Diamagnetism and the Landau bound combined

(a) A particle in the plane has H = Π² + V, where Π = p − A and ħ = 2m = 1. The field curl A is B = r²/2 + 4, and V = r/2. Enclose its lowest energy E₀ over all angular momenta.
(b) As in (a), with V = 4r.

Bounds are rounded outwards (lower ones down, upper ones up). Gaps and percentages come from the rounded numbers as printed.

(a) As [Π₁, Π₂] = iB, Π² − B is a square. By the diamagnetic inequality also Π² ≥ div W − W² for any radial field W, with div W = W′ + W/r. Mixing them in shares θ and 1 − θ gives H ≥ U = V + θB + (1 − θ)(div W − W²).

θ = 1 has U = r²/2 + r/2 + 4, and so E₀ ≥ 4.

θ = 0 with W = 1 has
  U = r/2 + (1/r − 1) = r/2 − 1 + 1/r
  r(U − 2/5) = r²/2 − 7r/5 + 1 = (1/2)(r − 7/5)² + 1/50 ≥ 0
so E₀ ≥ 2/5 = 0.4.

θ = 9/10 with W = 2r + 1/2 has
  U = r/2 + (9/10)(r²/2 + 4) + (1/10)(−4r² − 2r + 15/4 + 1/(2r)) = r²/20 + 3r/10 + 159/40 + 1/(20r)
  r(U − 169/40) = r³/20 + 3r²/10 − r/4 + 1/20 = (r − 1/3)²(r/20 + 11/60) + (3/20)(r − 4/9)² ≥ 0
so E₀ ≥ 169/40 = 4.225.

Upper bound. Take A azimuthal, of size r³/8 + 2r. Radial states see the potential r⁶/64 + r⁴/2 + 4r² + r/2. The state ψ = e^(−a²r²/2) has ⟨rⁿ⁺²⟩/⟨rⁿ⟩ = (n + 2)/(2a²) and ⟨r⟩ = √π/(2a), and kinetic energy a². So ⟨H⟩ = a² + 3/(32a⁶) + 1/a⁴ + 4/a² + √π/(4a), which has a minimum near a = 1.51, and a = 3/2 gives E₀ ≤ 9/4 + 2/243 + 16/81 + 16/9 + √π/6 = 4115/972 + √π/6 < 4.529.

So 4.225 ≤ E₀ ≤ 4.529, a gap of 7.2% of ⟨Π²⟩ (4.23). Numerically (uncertified) E₀ ≈ 4.5265. On the same scale the lower bounds 4.000, 0.400 and 4.225 miss it by 12%, 98% and 7.1%, and the upper by 0.059%.

(b) θ = 1 has U = r²/2 + 4r + 4, and so E₀ ≥ 4.

θ = 0 with W = 1 has
  U = 4r + (1/r − 1) = 4r − 1 + 1/r
  r(U − 3) = 4r² − 4r + 1 = 4(r − 1/2)² ≥ 0
so E₀ ≥ 3.

θ = 3/4 with W = r + 1 has
  U = 4r + (3/4)(r²/2 + 4) + (1/4)(−r² − 2r + 1 + 1/r) = r²/8 + 7r/2 + 13/4 + 1/(4r)
  r(U − 41/8) = r³/8 + 7r²/2 − 15r/8 + 1/4 = (r − 1/3)²(r/8 + 5/24) + (27/8)(r − 7/27)² ≥ 0
so E₀ ≥ 41/8 = 5.125.

Upper bound. Take A azimuthal, of size r³/8 + 2r. Radial states see the potential r⁶/64 + r⁴/2 + 4r² + 4r. The state ψ = e^(−a²r²/2) has ⟨rⁿ⁺²⟩/⟨rⁿ⟩ = (n + 2)/(2a²) and ⟨r⟩ = √π/(2a), and kinetic energy a². So ⟨H⟩ = a² + 3/(32a⁶) + 1/a⁴ + 4/a² + 2√π/a, which has a minimum near a = 1.67, and a = 5/3 gives E₀ ≤ 25/9 + 2187/500000 + 81/625 + 36/25 + 6√π/5 < 6.4787.

So 5.1250 ≤ E₀ ≤ 6.4787, a gap of 31% of ⟨Π²⟩ (4.35). Numerically (uncertified) E₀ ≈ 6.47715. On the same scale the lower bounds 4.0000, 3.0000 and 5.1250 miss it by 57%, 80% and 31%, and the upper by 0.036%.